A lower bound from an effective Hamiltonian: 4 electrons in 4 orbitals of triplet sulfuric acid

Triplet sulfuric acid (H₂O₄S, SMILES OS(=O)(=O)O, with its heavy atoms numbered from the left). Bond lengths in Å: O1–S 1.65; S–O3 1.47; S–O4 1.50. We keep 4 electrons in 4 localized ROHF/6-31G orbitals of the triplet, and freeze the other 46. Filled in the mean field: 1 = σ(O1–S). Half filled: 2 = p(O5), 3 = σ*(O3–S–O4). Empty: 4 = σ*(O1–S).
H = Σ h_pq E_pq + ½ Σ (pq|rs) (E_pq E_rs − δ_qr E_ps), where E_pq = a†_p↑ a_q↑ + a†_p↓ a_q↓. It is defined by these rounded integrals, in millihartree, with h_pq = h_qp and (pq|rs) = (qp|rs) = (rs|pq). Any others are small, and are set to zero.
h11 = −2188, h22 = −1366, h33 = −1345, h44 = −1298, h12 = −8, h13 = −8, h14 = −20, h23 = 1, h24 = 11, h34 = −81
(11|11) = 685, (11|22) = 247, (11|33) = 301, (11|44) = 535, (22|22) = 638, (22|33) = 318, (22|44) = 261, (33|33) = 407, (33|44) = 333, (44|44) = 483
(12|12) = 3, (13|13) = 13, (14|14) = 137, (23|23) = 39, (24|24) = 5, (34|34) = 22
(11|12) = −3, (11|13) = 39, (11|14) = 91, (11|23) = −18, (11|24) = −12, (11|34) = 51, (22|12) = 16, (22|13) = −13, (22|14) = −28, (22|23) = 18, (22|24) = −17, (22|34) = 8, (33|12) = −5, (33|13) = −19, (33|14) = −43, (33|23) = 19, (33|24) = 5, (33|34) = −13, (44|12) = −3, (44|13) = 21, (44|14) = 33, (44|23) = −18, (44|24) = −2, (44|34) = 23
(12|13) = −2, (12|14) = −4, (12|23) = −5, (12|24) = −2, (12|34) = 3, (13|14) = 29, (13|23) = −6, (13|34) = 2, (14|23) = 5, (14|24) = −5, (14|34) = 23, (23|24) = 1, (23|34) = −3, (24|34) = −7

The aim is a lower bound on the lowest triplet level from a small matrix. The search is for the few configurations that have to be treated exactly. The exact low levels and their states were computed first, by diagonalization. No proof relies on them, but they were used to pose the problem, and help to choose where to start, which bounds to try or keep and when to stop. A ket such as |uduu⟩ is the normalized, spin-adapted configuration with those occupations n1, n2, …, where u and d are single electrons that raise and lower the running spin by ½ (Condon–Shortley phases, creators in orbital order). Numbers are shown rounded, so 0.00 need not be exactly zero, and bounds are rounded outwards. Any number whose inputs aren't all shown comes from unrounded values, and a list of the lowest or largest may stop within a tie.

Setting up
E₁ ≤ E₂ ≤ … are the levels of H on the 15 triplet configurations of 4 electrons.
Measure energies from ⟨2uu0|H|2uu0⟩ = 2h11 + h22 + h33 + (11|11) + 2(11|22) + 2(11|33) + (22|33) − (12|12) − (13|13) − (23|23) = −2·2188 − 1366 − 1345 + 685 + 2·247 + 2·301 + 318 − 3 − 13 − 39 = −5043. The mean field of |2uu0⟩, F_pq = h_pq + Σ_r n_r [(pq|rr) − ½(pr|rq)], has F11 = −963, F22 = −257.5, F33 = −254, F44 = 215.5, F13 = 11, F23 = −14.5 and F24 = −11, with the rest at most 7 in size.
The lowest diagonal energies:
  |2uu0⟩ at 0
  ⟨2u0u|H|2u0u⟩ = F44 − F33 + ½(33|33) − (33|44) + ½(23|23) − ½(24|24) + ½(34|34) = 215.5 + 254 + ½·407 − 333 + ½·39 − ½·5 + ½·22 = 368 (σ*(O3–S–O4) → σ*(O1–S))
  ⟨20uu|H|20uu⟩ = F44 − F22 + ½(22|22) − (22|44) + ½(23|23) + ½(24|24) − ½(34|34) = 215.5 + 257.5 + ½·638 − 261 + ½·39 + ½·5 − ½·22 = 542 (p(O5) → σ*(O1–S))
  ⟨uu20|H|uu20⟩ = F33 − F11 + ½(33|33) − (11|33) − ½(12|12) + ½(13|13) + ½(23|23) = −254 + 963 + ½·407 − 301 − ½·3 + ½·13 + ½·39 = 636 (σ → σ*(O3–S–O4))
  |uduu⟩ at 725

Round 1
Gershgorin's theorem, with positive weights w, comes from a square (w_g c_f ± w_f c_g)² in the amplitudes of each two coupled configurations. Outside a chosen model space, it puts H above the diagonal matrix G_f = H_ff − R_f/w_f, with R_f = Σ |H_fg| w_g over the others outside. If the model space has m configurations, then by min-max level m + 1 is at least the lowest row G_f.
Take |2uu0⟩ as the model space. Equal weights give:
  |2u0u⟩: 368 − (76 to |uu02⟩ + 44 to |20uu⟩ + 38.4 to |uudu⟩ + 106.9 to 10 others) = 102.7
  |20uu⟩: 542 − (61 to |u0u2⟩ + 44 to |2u0u⟩ + 33 to |u02u⟩ + 55 to 9 others) = 349
  |uu20⟩: 636 − (134 to |0u2u⟩ + 65.3 to |uudu⟩ + 40.4 to |uuud⟩ + 117.8 to 9 others) = 278.5
The other 11 rows are at least 437. So E₂ ≥ 102. Ten targets for unequal weights were also tried in the fold below, but gain little or nothing. Solving numerically puts the best energy e for the fold below near −14.7. For comparison, first take e = 0.
Let i and j run over a model space, and on the span of the other configurations let H be at least a diagonal matrix with entries b_f > e. Completing the square in their amplitudes folds them into the effective Hamiltonian M_ij = H_ij − Σ_f H_if H_fj/(b_f − e) (Löwdin's partitioning). As H − e has no more negative eigenvalues than M − e, and M falls as e rises, level k is at least the lesser of e and M's k-th eigenvalue.
Fold into |2uu0⟩, with b_f = G_f and e = 0. The largest terms:
  |uu02⟩: coupling 23; H_ff = 1070, b_f − e = 822
  |u0u2⟩: coupling 5; H_ff = 1262, b_f − e = 1094
  |0u2u⟩: coupling −29; H_ff = 1593, b_f − e = 1256
  |0uu2⟩: coupling 137; H_ff = 1659, b_f − e = 1387
Then:
  M11 = 0 − 137²/1387 − 29²/1256 − 23²/822 − … = −14.92
So E₁ ≥ −15.0. As e falls from 0, M rises at the rate Σ H_1f²/(b_f − e)² = 0.011 at first, so the two meet below −15/1.01 = −14, rounded up.
Fold into |2uu0⟩, with b_f = G_f and e = −14.7. The largest terms:
  |uu02⟩: coupling 23; H_ff = 1070, b_f − e = 836
  |u0u2⟩: coupling 5; H_ff = 1262, b_f − e = 1109
  |0u2u⟩: coupling −29; H_ff = 1593, b_f − e = 1270
  |0uu2⟩: coupling 137; H_ff = 1659, b_f − e = 1402
Then:
  M11 = 0 − 137²/1402 − 29²/1270 − 23²/836 − … = −14.76
So E₁ ≥ −14.76.
A configuration with the coupling v to M's eigenvector costs the bound v²/(b_f − e), against a second-order estimate of v²/(H_ff − e). Moving it into the model space should save about the difference, but moving in a low configuration may instead raise every b_f.
Candidates:
  |2u0u⟩: H_ff = 368, v = −1, cost 0.009, estimate 0.003
  |20uu⟩: H_ff = 542, v = 1, cost 0.003, estimate 0.002
  |uu02⟩: H_ff = 1070, v = 23, cost 0.63, estimate 0.49
  |0uu2⟩: H_ff = 1659, v = 137, cost 13, estimate 11
Moving in each one, with a new scan of the targets for each, but keeping equal weights where they do nearly as well:
  |2u0u⟩, with equal weights: E₁ ≥ −14.43
  |20uu⟩, with equal weights: E₁ ≥ −14.72
  |uu02⟩, with equal weights: E₁ ≥ −14.65
  |0uu2⟩, with equal weights: E₁ ≥ −12.96

Round 2
Take |2uu0⟩ and |0uu2⟩ as the model space. Equal weights give:
  |2u0u⟩: 368 − (76 to |uu02⟩ + 44 to |20uu⟩ + 38.4 to |uudu⟩ + 77.9 to 9 others) = 131.7
  |20uu⟩: 542 − (61 to |u0u2⟩ + 44 to |2u0u⟩ + 33 to |u02u⟩ + 51 to 8 others) = 353
  |uu20⟩: 636 − (134 to |0u2u⟩ + 65.3 to |uudu⟩ + 40.4 to |uuud⟩ + 94.8 to 8 others) = 301.5
The other 10 rows are at least 474. So E₃ ≥ 131.
Fold into |2uu0⟩ and |0uu2⟩, with b_f = G_f and e = −12.96. The largest terms:
  |2u0u⟩: couplings −1, −29; H_ff = 368, b_f − e = 145
  |uu20⟩: couplings −1, 23; H_ff = 636, b_f − e = 314
  |uuud⟩: couplings 0, −67; H_ff = 841, b_f − e = 520
  |uduu⟩: couplings 1.4, −42; H_ff = 725, b_f − e = 493
  |0u2u⟩: couplings −29, 63; H_ff = 1593, b_f − e = 1332
Then:
  M11 = 0 − 29²/1332 − 23²/838 − 5²/1115 − … = −1.34
  M22 = 1659 − 67²/520 − 29²/145 − 42²/493 − … = 1635.14
  M12 = 137 + 29·63/1332 − 29/145 + 1.4·42/493 + … = 138.38
M's lower triangle:
  |2uu0⟩: −1.34
  |0uu2⟩: 138.38, 1635.14
Its eigenvalues are −12.96 and 1646.76. So E₁ ≥ −12.96.
The eigenvector for E₁ is (1.00, −0.08). Candidates:
  |2u0u⟩: H_ff = 368, v = 1.4, cost 0.014, estimate 0.005
  |20uu⟩: H_ff = 542, v = 1.3, cost 0.005, estimate 0.003
  |uuud⟩: H_ff = 841, v = 5.6, cost 0.060, estimate 0.037
  |uu02⟩: H_ff = 1070, v = 23.2, cost 0.64, estimate 0.50
  |0u2u⟩: H_ff = 1593, v = −34.2, cost 0.88, estimate 0.73
Moving in each pair, with a new scan of the targets for each, but keeping equal weights where they do nearly as well:
  |2u0u⟩ and |20uu⟩, with equal weights: E₁ ≥ −12.87
  |2u0u⟩ and |uuud⟩, with equal weights: E₁ ≥ −12.80
  |2u0u⟩ and |uu02⟩, with equal weights: E₁ ≥ −12.83
  |2u0u⟩ and |0u2u⟩, with equal weights: E₁ ≥ −12.71
  |20uu⟩ and |uuud⟩, with equal weights: E₁ ≥ −12.86
  |20uu⟩ and |uu02⟩, with equal weights: E₁ ≥ −12.83
  |20uu⟩ and |0u2u⟩, with equal weights: E₁ ≥ −12.77
  |uuud⟩ and |uu02⟩, with equal weights: E₁ ≥ −12.76
  |uuud⟩ and |0u2u⟩, with equal weights: E₁ ≥ −12.73
  |uu02⟩ and |0u2u⟩, with equal weights: E₁ ≥ −12.65

Round 3
Take |2uu0⟩, |0uu2⟩, |uu02⟩ and |0u2u⟩ as the model space. Equal weights give:
  |2u0u⟩: 368 − (44 to |20uu⟩ + 38.38 to |uudu⟩ + 26.56 to |uuud⟩ + 38.4 to 7 others) = 220.7
  |20uu⟩: 542 − (61 to |u0u2⟩ + 44 to |2u0u⟩ + 33 to |u02u⟩ + 44 to 6 others) = 360
The other nine rows are at least 457. So E₅ ≥ 220.
Fold into |2uu0⟩, |0uu2⟩, |uu02⟩ and |0u2u⟩, with b_f = G_f and e = −12.65. The largest terms:
  |2u0u⟩: couplings −1, −29, 76, 13; H_ff = 368, b_f − e = 233
  |uu20⟩: couplings −1, 23, 22, 134; H_ff = 636, b_f − e = 470
  |uuud⟩: couplings 0, −67, −33, −27; H_ff = 841, b_f − e = 579
  |uudu⟩: couplings −2.4, −21, −13, 36; H_ff = 738, b_f − e = 536
  |uduu⟩: couplings 1.4, −42, −20, 17; H_ff = 725, b_f − e = 529
  |u0u2⟩: couplings 5, −8, −44, −3; H_ff = 1262, b_f − e = 1162
Then:
  M11 = 0 − 5²/1162 − 3²/726 − 2.4²/536 − … = −0.07
  M22 = 1659 − 67²/579 − 29²/233 − 42²/529 − … = 1642.13
  M33 = 1070 − 76²/233 − 33²/579 − 44²/1162 − … = 1038.84
  M44 = 1593 − 134²/470 − 36²/536 − 27²/579 − … = 1549.41
  M34 = 2 − 22·134/470 − 76·13/233 − 33·27/579 + … = −8.86
M's lower triangle:
  |2uu0⟩: −0.068
  |0uu2⟩: 136.98, 1642.13
  |uu02⟩: 23.62, −0.90, 1038.843
  |0u2u⟩: −28.56, 57.65, −8.86, 1549.41
Its eigenvalues are −12.645, 1039.19, 1526.43 and 1677.34. So E₁ ≥ −12.65.

A trial state for E₁
Let ψ be the normalized lowest state in a trial space of selected configurations, with the mean μ (an upper bound), the residual r = (H − μ)ψ and the variance σ² = |r|². Select |2uu0⟩, |0uu2⟩, |uu02⟩ and |0u2u⟩. Then μ = −12.46 and σ² = 137. Here ψ = 1.00|2uu0⟩ − 0.08|0uu2⟩ − 0.02|uu02⟩ + 0.02|0u2u⟩.
The largest |r| are 6.5 on |u0u2⟩, 5.7 on |uduu⟩ and 5.7 on |uuud⟩. Add all above 3, which takes the trial space from four to nine configurations. Then μ = −12.588 and σ² = 1.56.

Result
So E₁ lies in [−12.65, −12.58], a window of 0.07. Diagonalization gives E₁ = −12.5911 and E₂ = 341 (computed).

A second case: 8 electrons in 6 orbitals of triplet sulfuric acid with its O5–H7 bond stretched to 1.10 Å

Triplet sulfuric acid (H₂O₄S, SMILES OS(=O)(=O)O, with its heavy atoms numbered from the left), with its O5–H7 bond stretched from 0.96 to 1.10 Å. Bond lengths in Å: S–O3 1.47; S–O4 1.50. We keep 8 electrons in 6 localized ROHF/6-31G orbitals of the triplet, and freeze the other 42. Filled in the mean field: 1 = s(O5), 2 = σ(O5–H7), 3 = p(O5). Half filled: 4 = σ*(O3–S–O4), 5 = p′(O5). Empty: 6 = σ*(O5–H7).
Now H has these integrals:
h11 = −5233, h22 = −4734, h33 = −4630, h44 = −2381, h55 = −4386, h66 = −3451, h12 = −394, h13 = 48, h14 = −228, h15 = −4, h16 = 15, h23 = −18, h24 = 128, h25 = 80, h26 = −899, h34 = −505, h35 = −40, h36 = −21, h45 = −73, h46 = 35, h56 = −95
(11|11) = 851, (11|22) = 576, (11|33) = 708, (11|44) = 294, (11|55) = 666, (11|66) = 503, (22|22) = 761, (22|33) = 601, (22|44) = 260, (22|55) = 570, (22|66) = 658, (33|33) = 714, (33|44) = 293, (33|55) = 613, (33|66) = 508, (44|44) = 407, (44|55) = 317, (44|66) = 236, (55|55) = 647, (55|66) = 483, (66|66) = 653
(12|12) = 44, (13|13) = 123, (14|14) = 19, (15|15) = 111, (16|16) = 46, (23|23) = 45, (24|24) = 9, (25|25) = 42, (26|26) = 181, (34|34) = 38, (35|35) = 33, (36|36) = 21, (45|45) = 37, (46|46) = 5, (56|56) = 22
(11|12) = −24, (11|13) = −9, (11|14) = 64, (11|15) = 24, (11|16) = −61, (11|23) = 8, (11|24) = −23, (11|25) = −6, (11|26) = 184, (11|34) = 107, (11|35) = 9, (11|36) = 14, (11|45) = 9, (11|46) = −15, (11|56) = 30, (22|12) = 67, (22|13) = −5, (22|14) = 31, (22|15) = 6, (22|16) = 52, (22|23) = 8, (22|24) = −39, (22|25) = −9, (22|26) = 90, (22|34) = 89, (22|35) = 7, (22|36) = −9, (22|45) = 8, (22|46) = 7, (22|56) = −2, (33|12) = 34, (33|13) = −26, (33|14) = 39, (33|23) = −4, (33|24) = −23, (33|25) = −15, (33|26) = 164, (33|34) = 107, (33|35) = 10, (33|36) = 3, (33|45) = 9, (33|46) = −9, (33|56) = 17, (44|12) = −2, (44|13) = 16, (44|14) = −13, (44|15) = −30, (44|16) = −9, (44|23) = −3, (44|24) = 16, (44|25) = −10, (44|26) = 32, (44|34) = −29, (44|35) = −6, (44|36) = 4, (44|45) = 20, (44|46) = −10, (44|56) = 8, (55|12) = 32, (55|13) = −12, (55|14) = 34, (55|15) = −9, (55|24) = −17, (55|25) = −19, (55|26) = 156, (55|34) = 75, (55|35) = 6, (55|36) = 4, (55|45) = 18, (55|46) = −9, (55|56) = 18, (66|12) = 36, (66|13) = −5, (66|14) = 28, (66|15) = 9, (66|16) = 44, (66|23) = 12, (66|24) = −36, (66|25) = 6, (66|34) = 70, (66|35) = 6, (66|36) = −11, (66|45) = 6, (66|46) = 16, (66|56) = −4
(12|13) = 5, (12|14) = −4, (12|15) = 4, (12|16) = 40, (12|24) = −2, (12|26) = 22, (12|34) = 11, (12|36) = −3, (12|46) = 3, (13|14) = 28, (13|16) = 8, (13|23) = 39, (13|24) = 13, (13|26) = −7, (13|35) = −5, (13|36) = 16, (13|45) = −2, (13|46) = 6, (13|56) = −2, (14|15) = 9, (14|16) = −6, (14|23) = 12, (14|24) = −2, (14|26) = 15, (14|34) = 17, (14|35) = 3, (14|36) = 6, (14|45) = −8, (14|56) = 2, (15|16) = 12, (15|23) = 2, (15|24) = −4, (15|25) = 36, (15|26) = 3, (15|34) = 13, (15|35) = −5, (15|36) = −2, (15|45) = 2, (15|46) = 2, (15|56) = 17, (16|24) = −2, (16|25) = 4, (16|26) = −11, (16|34) = 4, (16|35) = −2, (16|36) = −5, (16|45) = 2, (16|46) = 7, (16|56) = −3, (23|24) = 11, (23|26) = −7, (23|35) = −3, (23|36) = 24, (23|45) = −2, (23|46) = 8, (24|34) = −11, (24|35) = −2, (24|36) = 8, (25|26) = −13, (25|35) = −3, (25|45) = 2, (25|46) = 2, (25|56) = 22, (26|34) = 37, (26|35) = 3, (26|36) = 9, (26|45) = 2, (26|46) = −19, (26|56) = 18, (34|35) = 4, (34|45) = −6, (34|56) = 3, (36|46) = 4, (36|56) = 2, (45|46) = 3, (46|56) = −2

The aim is a lower bound on the lowest triplet level from a small matrix. The search is for the few configurations that have to be treated exactly. Again the exact levels and states were used to pose the problem, and help to choose where to start, which bounds to try or keep and when to stop.

Setting up
E₁ ≤ E₂ ≤ … are the levels of H on the 105 triplet configurations of 8 electrons.
Measure energies from ⟨222uu0|H|222uu0⟩ = −21099. The mean field of |222uu0⟩ has F11 = −1086, F22 = −903.5, F33 = −595.5, F44 = −251, F55 = −252, F66 = 344.5, F12 = −309, F24 = −9, F25 = 8.5, F34 = 15.5, F45 = −15 and F56 = 11.5, with the rest at most 7 in size.
The lowest diagonal energies:
  |222uu0⟩ at 0
  ⟨22uu20|H|22uu20⟩ = F55 − F33 + ½(55|55) − (33|55) − ½(34|34) + ½(35|35) + ½(45|45) = −252 + 595.5 + ½·647 − 613 − ½·38 + ½·33 + ½·37 = 70 (p(O5) → p′(O5))
  ⟨22u2u0|H|22u2u0⟩ = F44 − F33 + ½(44|44) − (33|44) + ½(34|34) − ½(35|35) + ½(45|45) = −251 + 595.5 + ½·407 − 293 + ½·38 − ½·33 + ½·37 = 276 (p(O5) → σ*(O3–S–O4))
  |2u2u20⟩ at 440, |22uuud⟩ at 447, |222u0u⟩ at 464

Round 1
Take |222uu0⟩ as the model space. To reach a target t, start at w = 1 and keep raising each weight to the first whole number above R_f/(H_ff − t).
Take the target t = −140, the best for the fold below of ten that were tried, each raised by bisection as far as limited weights allow. 28 rows fall short, the worst needing 578/210 = 2.8 for |22uu20⟩, 932/416 = 2.2 for |22u2u0⟩ and 920/580 = 1.6 for |2u2u20⟩. The weights settle at 8 for |22uu20⟩ and |22u2u0⟩; 7 for |2u2u20⟩; 6 for |u22u20⟩; 2 to 5 for 90 more; 1 elsewhere. For example:
  |22u2u0⟩: 276 − (181·3 to |20u2u2⟩ + 118·4 to |2ud2uu⟩ + 2120 to 54 others)/8 = −116
Fold into |222uu0⟩, with b_f = G_f and e = −143. This e is a round value near the best one, which was found numerically. The largest terms:
  |2uu2ud⟩: coupling −33; H_ff = 1159, b_f − e = 181
  |2ud2uu⟩: coupling −32; H_ff = 1088.5, b_f − e = 128
  |202uu2⟩: coupling 181; H_ff = 1640, b_f − e = 487
  |u2u220⟩: coupling −10; H_ff = 842, b_f − e = 12
Then:
  M11 = 0 − 181²/487 − 10²/12 − 32²/128 − … = −122.4
So E₁ ≥ −143.
Candidates:
  |22u2u0⟩: H_ff = 276, v = −1, cost 0.037, estimate 0.002
  |22uu20⟩: H_ff = 70, v = 2, cost 0.48, estimate 0.019
  |2ud2uu⟩: H_ff = 1088.5, v = −31.8, cost 7.9, estimate 0.82
  |202uu2⟩: H_ff = 1640, v = 181, cost 67, estimate 18
  |u2u220⟩: H_ff = 842, v = −10, cost 8.0, estimate 0.10
Moving in each pair, with a new scan of the targets for each:
  |22u2u0⟩ and |22uu20⟩, with t = 0.3 H_ff − 260: E₁ ≥ −138
  |22u2u0⟩ and |2ud2uu⟩, with t = 0.2 H_ff − 160: E₁ ≥ −147
  |22u2u0⟩ and |202uu2⟩, with t = 0.2 H_ff − 160: E₁ ≥ −147
  |22u2u0⟩ and |u2u220⟩, with t = −130: E₁ ≥ −143
  |22uu20⟩ and |2ud2uu⟩, with t = −90: E₁ ≥ −115
  |22uu20⟩ and |202uu2⟩, with t = −120: E₁ ≥ −121
  |22uu20⟩ and |u2u220⟩, with t = 0.2 H_ff − 170: E₁ ≥ −145
  |2ud2uu⟩ and |202uu2⟩, with t = 0.2 H_ff − 160: E₁ ≥ −147
  |2ud2uu⟩ and |u2u220⟩, with t = 0.2 H_ff − 160: E₁ ≥ −148
  |202uu2⟩ and |u2u220⟩, with t = 0.2 H_ff − 170: E₁ ≥ −157

Round 2
Take |222uu0⟩, |22uu20⟩ and |2ud2uu⟩ as the model space.
Take the target t = −90. 31 rows fall short, the worst needing 813/366 = 2.2 for |22u2u0⟩, 917/530 = 1.7 for |2u2u20⟩ and 1018/597 = 1.7 for |22uduu⟩. The weights settle at 8 for |22u2u0⟩ and |2u2u20⟩; 7 for |u22u20⟩; 6 for |222u0u⟩, |22uduu⟩ and |2u2duu⟩; 2 to 5 for 87 more; 1 elsewhere. For example:
  |22u2u0⟩: 276 − (181·3 to |20u2u2⟩ + 112·4 to |2uu2ud⟩ + 1810 to 52 others)/8 = −74
Fold into |222uu0⟩, |22uu20⟩ and |2ud2uu⟩, with b_f = G_f and e = −115. The largest terms:
  |22u2u0⟩: couplings −1, 1, −118; H_ff = 276, b_f − e = 41
  |2uu2ud⟩: couplings −33, −2.3, 131; H_ff = 1159, b_f − e = 270
  |202uu2⟩: couplings 181, 0, −15; H_ff = 1640, b_f − e = 416
  |20uu22⟩: couplings 0, 181, 0; H_ff = 1718, b_f − e = 328
  |u2d2uu⟩: couplings −7.1, −1.4, 341.5; H_ff = 1514.5, b_f − e = 467
Then:
  M11 = 0 − 181²/416 − 33²/270 − 22²/131 − … = −113.7
  M22 = 70 − 181²/328 − 30²/151 − 20²/109 − … = −58.9
  M33 = 1088.5 − 118²/41 − 341.5²/467 − 131²/270 − … = 299.1
  M13 = −31.8 + 33·131/270 + 12·54/96 + 181·15/416 + … = 1.9
  M23 = −1.4 + 118/41 − 5.8·16/41 + 2.3·131/270 + … = 5.3
M's lower triangle:
  |222uu0⟩: −113.68
  |22uu20⟩: 1.8, −58.9
  |2ud2uu⟩: 1.9, 5.3, 299.1
Its eigenvalues are −113.75, −58.9 and 299.2. So E₁ ≥ −115.
The eigenvector for E₁ is (1.00, −0.03, 0.00). Candidates:
  |2u2u20⟩: H_ff = 440, v = −1.1, cost 0.038, estimate 0.002
  |2u2udu⟩: H_ff = 715, v = −22.5, cost 3.9, estimate 0.61
  |2uu2ud⟩: H_ff = 1159, v = −33.95, cost 4.3, estimate 0.905
  |202uu2⟩: H_ff = 1640, v = 181, cost 79, estimate 19
  |u22u20⟩: H_ff = 556, v = −2.0, cost 0.15, estimate 0.006
Moving in each pair, with a new scan of the targets for each:
  |2u2u20⟩ and |2u2udu⟩, with t = −60: E₁ ≥ −112
  |2u2u20⟩ and |2uu2ud⟩, with t = −40: E₁ ≥ −128
  |2u2u20⟩ and |202uu2⟩, with t = −70: E₁ ≥ −128
  |2u2u20⟩ and |u22u20⟩, with t = −60: E₁ ≥ −104
  |2u2udu⟩ and |2uu2ud⟩, with t = 0.2 H_ff − 140: E₁ ≥ −126
  |2u2udu⟩ and |202uu2⟩, with t = 0.2 H_ff − 140: E₁ ≥ −111
  |2u2udu⟩ and |u22u20⟩, with t = −60: E₁ ≥ −153
  |2uu2ud⟩ and |202uu2⟩, with t = −80: E₁ ≥ −103
  |2uu2ud⟩ and |u22u20⟩, with t = −40: E₁ ≥ −135
  |202uu2⟩ and |u22u20⟩, with t = −60: E₁ ≥ −169

Round 3
Take |222uu0⟩, |22uu20⟩, |2ud2uu⟩, |2uu2ud⟩ and |202uu2⟩ as the model space.
Take the target t = −80. 30 rows fall short, the worst needing 701/356 = 2.0 for |22u2u0⟩, 895/520 = 1.7 for |2u2u20⟩ and 998/587 = 1.7 for |22uduu⟩. The weights settle at 8 for |2u2u20⟩; 7 for |u22u20⟩; 6 for |22u2u0⟩ and |22uduu⟩; 2 to 5 for 83 more; 1 elsewhere. For example:
  |2u2u20⟩: 440 − (296·7 to |u22u20⟩ + 57·4 to |ud2u2u⟩ + 1564 to 53 others)/8 = −43
Fold into |222uu0⟩, |22uu20⟩, |2ud2uu⟩, |2uu2ud⟩ and |202uu2⟩, with b_f = G_f and e = −103. The largest terms:
  |22u2u0⟩: couplings −1, 1, −118, −112, 0; H_ff = 276, b_f − e = 73
  |2u2uud⟩: couplings 13, 3.5, −3.3, 12, −117; H_ff = 828, b_f − e = 93
  |20u2u2⟩: couplings 0, 0, −115, −269, 30; H_ff = 2034, b_f − e = 457
  |u2u2ud⟩: couplings 2.3, 0, −9.0, 236, 0; H_ff = 1282, b_f − e = 213
  |u2d2uu⟩: couplings −7.1, −1.4, 341.5, −9.0, 0; H_ff = 1514.5, b_f − e = 192
  |ud2uu2⟩: couplings 16, 0, −4, 3.3, −414; H_ff = 1856.5, b_f − e = 272
Then:
  M11 = 0 − 13²/27 − 13²/31 − 22²/106 − … = −38.7
  M22 = 70 − 181²/349 − 30²/160 − 8²/28 − … = −49.9
  M33 = 1088.5 − 341.5²/192 − 118²/73 − 54²/68 − … = 171.4
  M44 = 1158.7 − 236²/213 − 112²/73 − 269²/457 − … = 451.5
  M34 = 130.6 − 118·112/73 − 115·269/457 − 54·74/68 + … = −154.7
M's lower triangle:
  |222uu0⟩: −38.7
  |22uu20⟩: 1.9, −49.9
  |2ud2uu⟩: −7.2, 7.5, 171.4
  |2uu2ud⟩: −24.8, 2.2, −154.7, 451.5
  |202uu2⟩: 222.9, 2.7, 20.7, 10.6, 740.05
Its eigenvalues are −101.1, −50.2, 105.0, 520.7 and 799.9. So E₁ ≥ −103.

A trial state for E₁
Select |222uu0⟩, |22uu20⟩, |2ud2uu⟩, |2uu2ud⟩ and |202uu2⟩. Then μ = −21.1 and σ² = 9650. Here ψ = 0.99|222uu0⟩ − 0.11|202uu2⟩ + 0.02|2ud2uu⟩ + 0.02|2uu2ud⟩ − 0.02|22uu20⟩.

Result
So E₁ lies in [−103, −21.1], a window of 81.9. Diagonalization gives E₁ = −28.1 and E₂ = 43 (computed).